Relaxation rate of a kinetically constrained three-state chain

In equilibrium the sites of an infinite chain independently hold 0, 1 or 2, with probabilities 1/4, 1/2 and 1/4. Site i is redrawn at rate 1 in the surroundings 0·1, 0·2, 1·1, 1·2, 2·1 and at rate 2 in the surroundings 0·0, 2·0, 2·2 (the dot is site i), and is frozen otherwise. Bound the generator's gap Δ.

All bounds are rounded outwards (lower ones down, upper ones up). The percentage width comes from the printed bounds, as does the percentage after “at least”, which is rounded down.

Minus the generator is H = Σhᵢ, where hᵢ = g(1 − average over site i), and the rate g depends on the context, which is written with a dot for that site. A site with 1 on its right is always mobile, so that string can spread to free any site, and only constants are invariant.

On 2 free sites (in parentheses) between fixed ones, the slowest blocks of H are
0(00,01,02,10,11,12,20,21,22)0: [[12,−4,−2,−4,0,0,−2,0,0], [−2,7,−2,0,−2,0,0,−1,0], [−2,−4,9,0,0,−2,0,0,−1], [−2,0,0,4,0,0,−2,0,0], [0,−1,0,0,2,0,0,−1,0], [0,0,−1,0,0,2,0,0,−1], [−2,0,0,−4,0,0,12,−4,−2], [0,−1,0,0,−2,0,−2,7,−2], [0,0,−1,0,0,−2,−2,−4,9]]/4, characteristic polynomial x(2x − 1)(x − 3)(x² − 3x + 1)(2x² − 9x + 8)(2x² − 10x + 9), eigenvalues 0, (3 − √5)/2, 1/2, (5 − √7)/2, (9 − √17)/4, …
1(00,01,02,11,12,20,21,22)0: [[6,−4,−2,0,0,0,0,0], [−2,7,−2,−2,0,0,−1,0], [−2,−4,9,0,−2,0,0,−1], [0,−1,0,2,0,0,−1,0], [0,0,−1,0,2,0,0,−1], [0,0,0,0,0,6,−4,−2], [0,−1,0,−2,0,−2,7,−2], [0,0,−1,0,−2,−2,−4,9]]/4, characteristic polynomial x(x − 3)(2x² − 6x + 3)(x² − 3x + 1)(4x² − 12x + 7), eigenvalues 0, (3 − √5)/2, (3 − √3)/2, (3 − √2)/2, (3 + √2)/2, …

A short certificate, checked exactly, is M = 0.6{h₁,h₂} + 0.4{h₂,h₃} + {h₁,h₃} + ΣᵢΣ_P aᵢ(P) g(P) Pᵢ ≥ 0, where h = Σg(P) P, with one projector P for each context:
context | g | a₁, a₂, a₃ | g − Σa
0·0 | 2 | −0.05, 1.35, 0.47 | 0.23
0·1 | 1 | 0.37, 0.2, 0.2 | 0.23
0·2 | 1 | 0.35, 0.2, 0.22 | 0.23
1·1 | 1 | 0.35, 0.44, −0.02 | 0.23
1·2 | 1 | 0.5, 0.37, −0.1 | 0.23
2·0 | 2 | −0.18, 1.2, 0.75 | 0.23
2·1 | 1 | 0.4, 0.2, 0.17 | 0.23
2·2 | 2 | 0.7, 0.6, 0.47 | 0.23
The anticommutators have total weight 1 at each distance up to 2, as in H², and farther terms commute and have products ≥ 0. So the translates of M add up to at most H² − 0.23H, and Δ ≥ 0.23.

Upper bounds. A test function Σₓe^(ikx)uₓ gives Δ ≤ f/S, its Dirichlet form over its variance, per site. Below, [w] is 1 where the string w occurs and 0 elsewhere. For u = [10] at k = π, f sums probability × rate × |change|² over one direction of each move that contributes: 0(1→0)0 1/32 × 1/2 × 1; 0(2→1)0 1/64 × 1 × 1; 1(1→0)1 1/8 × 1/4 × 1; 1(1→0)2 1/16 × 1/4 × 1; 1(2→0)1 1/16 × 1/4 × 1; 1(2→0)2 1/32 × 1/4 × 1; 2(1→0)0 1/32 × 1/2 × 1; 2(2→1)0 1/64 × 1 × 1. S is the Fourier sum of the covariances at all distances. The best few distinct bounds from each length of string, with k the best multiple of π/2 or π/3 for each u:
u | mean | covariance at distance 0, 1, … | k | S | f | Δ ≤
[0] | 1/4 | 3/16 | 0 | 3/16 | 51/256 | 17/16
[10] | 1/8 | 7/64, −1/64 | π | 9/64 | 17/128 | 17/18
[11] | 1/4 | 3/16, 1/16 | 0 | 5/16 | 11/32 | 11/10
[100] | 1/32 | 31/1024, −1/1024, −1/1024 | π | 31/1024 | 21/512 | 42/31
[110] | 1/16 | 15/256, −1/256, −1/256 | π | 15/256 | 15/256 | 1
Optimizing u on 1, 2, 3, 4, 5 sites (2, 6, 18, 54, 162 parameters, 0.1 s) gives Δ ≤ 17/16, 0.866, 0.624, 0.5940, 0.5927 at k = 0, π, π, π, π.

Lower bounds. Let εₘ be the least nonzero level of m consecutive terms with the worst fixed boundary. Terms more than 1 apart commute, so their products are ≥ 0, and ‖h‖ ≤ 2. Squaring the block and adding its translates, as Knabe did, then gives Δ ≥ (mεₘ − 2)/(m − 1), which no length below makes positive. More flexibly, a semidefinite program makes Σᵢⱼhᵢhⱼ/(m − |i − j|) − γΣhᵢ/m + Y⊗1 − 1⊗Y ≥ 0 on the block, where Y acts on the excited states of m − 1 terms, within each class of strings that they connect. Over all translates Y cancels and only distant products are missing, so H² ≥ γH and Δ ≥ γ.
m | largest matrix | εₘ ≥ | that boundary | unknowns in Y | γ | seconds
2 | 9 | 0.3819 | 0…0 | 24 | fails (≈ −0.12) | 0.02
3 | 27 | 0.2118 | 1…0 | 316 | 0.473 | 0.1
4 | 81 | 0.2382 | 1…0 | 3159 | 0.5901 | 5
5 | 243 | 0.2410 | 1…0 | – | not run | 0.2

What mattered at m = 3. Each version of that inequality is limited by a worst block state (uncertified), whose products at distance 0, 1, … add up to about the best γ, in units of its energy. With Y = 0 it has 27, 48, 25% of its energy on successive terms, whereas Y forces equal shares.
version | % of its energy in the leading contexts | products by distance | γ
Y = 0 | 2·0: 31, 0·0: 30, 1·1: 25, 1·2: 6, the rest: 8 | 1.629, −2.116, 0.062 | none
no products beyond distance 1 | 0·0: 20, 1·1: 19, 2·0: 19, 0·1: 15, the rest: 27 | 1.414, −1.209 | 0.205
full | 1·1: 30, 1·2: 17, 0·1: 16, 2·0: 11, the rest: 26 | 1.232, −0.896, 0.137 | 0.473

So 0.5901 ≤ Δ ≤ 0.5927, a width of 0.44% of the upper bound. The level ε₅ ≤ 0.2411, with <1, 1, 38, 43, 18% of its energy on successive terms, lies at least 59% below Δ: the ends put it inside the bulk gap.